An electron and a repulsive charge in a disc with a magnetic field and a Robin wall: local-energy bounds

In effective atomic units, H = ½(−i∇ + A)² + 1/r acts in the 2D continuum region r < 0.5, with ∂ψ/∂r = −0.25ψ at r = 0.5. The vector potential A_φ = 8r describes a uniform field B = 16. States go as e^(imφ). Bound E, the lowest level with m = 0, from both sides. Levels are counted within that sector.

Bounds, including intermediate ones, are rounded outwards (lower ones down, upper ones up). Gaps and shortfalls come from the printed numbers.

Here ½(m/r + A_φ)² = 32r². Since 1/r + 32r² ≥ 6, and the lowest level without it is at least 0.4846, E ≥ 6.484.

Put r = ½x and write the radial function as f(x). On 0 < x < 1,
  Hf = [−2x f″ − 2f′ + (2 + 8x³)f]/x.
The boundary condition is f′(1) = −(1/8)f(1). If f > 0 inside, E lies between the extremes of the local energy e = Hf/f (Barta). For e to stay finite, f needs f′(0) = f(0) (the cusp).

For f = a₀ + a₁x + a₂x² that means a₀ − a₁ = 0 and a₀ + 9a₁ + 17a₂ = 0, so f = 17 + 17x − 10x². Then e = (114 − 20x + 136x² + 136x³ − 80x⁴)/(17 + 17x − 10x²), which is least near x = 0.25 and greatest at x = 1, so 5.78 ≤ E ≤ 143/12.

Degree 3 allows:
  f = 6 + 6x − 5x² + x³,
  f′ = 6 − 10x + 3x²,
  f″ = −10 + 6x,
  x·Hf = 52x − 28x² + 50x³ + 48x⁴ − 40x⁵ + 8x⁶,
  e = (52 − 28x + 50x² + 48x³ − 40x⁴ + 8x⁵)/(6 + 6x − 5x² + x³).
Expand both polynomials in x^j(1 − x)^(5 − j):
j | numerator | denominator | ratio
0 | 52 | 6 | 8.67
1 | 232 | 36 | 6.44
2 | 458 | 79 | 5.80
3 | 550 | 82 | 6.71
4 | 354 | 41 | 8.63
5 | 90 | 8 | 11.25
The denominators are positive, so f has no other zero and e is a weighted mean of the ratios. Rows 2 and 5, rounded outwards, prove 5.79 ≤ E ≤ 11.25.

Degree 5 does better:
  f = 27 + 27x − 21x² − 18x³ + 20x⁴ − 3x⁵,
  f′ = 27 − 42x − 54x² + 80x³ − 15x⁴,
  f″ = −42 − 108x + 240x² − 60x³,
  x·Hf = 222x + 282x² − 460x³ + 406x⁴ − 174x⁵ − 144x⁶ + 160x⁷ − 24x⁸,
  e = (222 + 282x − 460x² + 406x³ − 174x⁴ − 144x⁵ + 160x⁶ − 24x⁷)/(27 + 27x − 21x² − 18x³ + 20x⁴ − 3x⁵).
Expand both polynomials in x^j(1 − x)^(7 − j):
j | numerator | denominator | ratio
0 | 222 | 27 | 8.222
1 | 1836 | 216 | 8.500
2 | 5894 | 708 | 8.325
3 | 10106 | 1227 | 8.236
4 | 10260 | 1223 | 8.389
5 | 6062 | 711 | 8.526
6 | 1920 | 228 | 8.421
7 | 268 | 32 | 8.375
Rows 0 and 5, rounded outwards, prove 8.222 ≤ E ≤ 8.527. Subdivision sharpens that to 8.222 ≤ E ≤ 8.432, with e least at x = 0.

The next level in the sector is Δ ≈ 31.9 higher. Polynomials fitted to flatten e about a numerical solution's energy, checked exactly, give:
degree | lower | upper | gap/Δ | seconds
4 | 8.21 | 8.53 | 0.010 | 0.008
6 | 8.379 | 8.410 | 9.7e-4 | 0.01
8 | 8.39394 | 8.39438 | 1.4e-5 | 0.01
10 | 8.394157 | 8.394171 | 4.4e-7 | 0.02

At E ≈ 8.394 the eigenfunction's series begins 1 + x − 0.799x² − 0.555x³ + 0.425x⁴ + 0.270x⁵, and f/27 begins 1 + x − 0.778x² − 0.667x³ + 0.741x⁴ − 0.111x⁵. The printed f of degree 5 has ⟨r⟩ ≈ 0.3330, against 0.3328 for the eigenfunction (both uncertified). Its bounds are 0.0066 Δ apart, while its mean energy is only 6.1e-7 Δ above E (from unrounded values). The comparison bound falls short of the best upper bound by 0.060 Δ (potential's minimum).

The sector's lowest level of H + g/r is concave in g, with slope ⟨1/r⟩. Local-energy bounds put it above 8.7784 at g = 0.1, above 8.0050 at g = −0.1 and below 8.3942 at g = 0. The two chords give 3.842 ≤ ⟨1/r⟩ ≤ 3.892.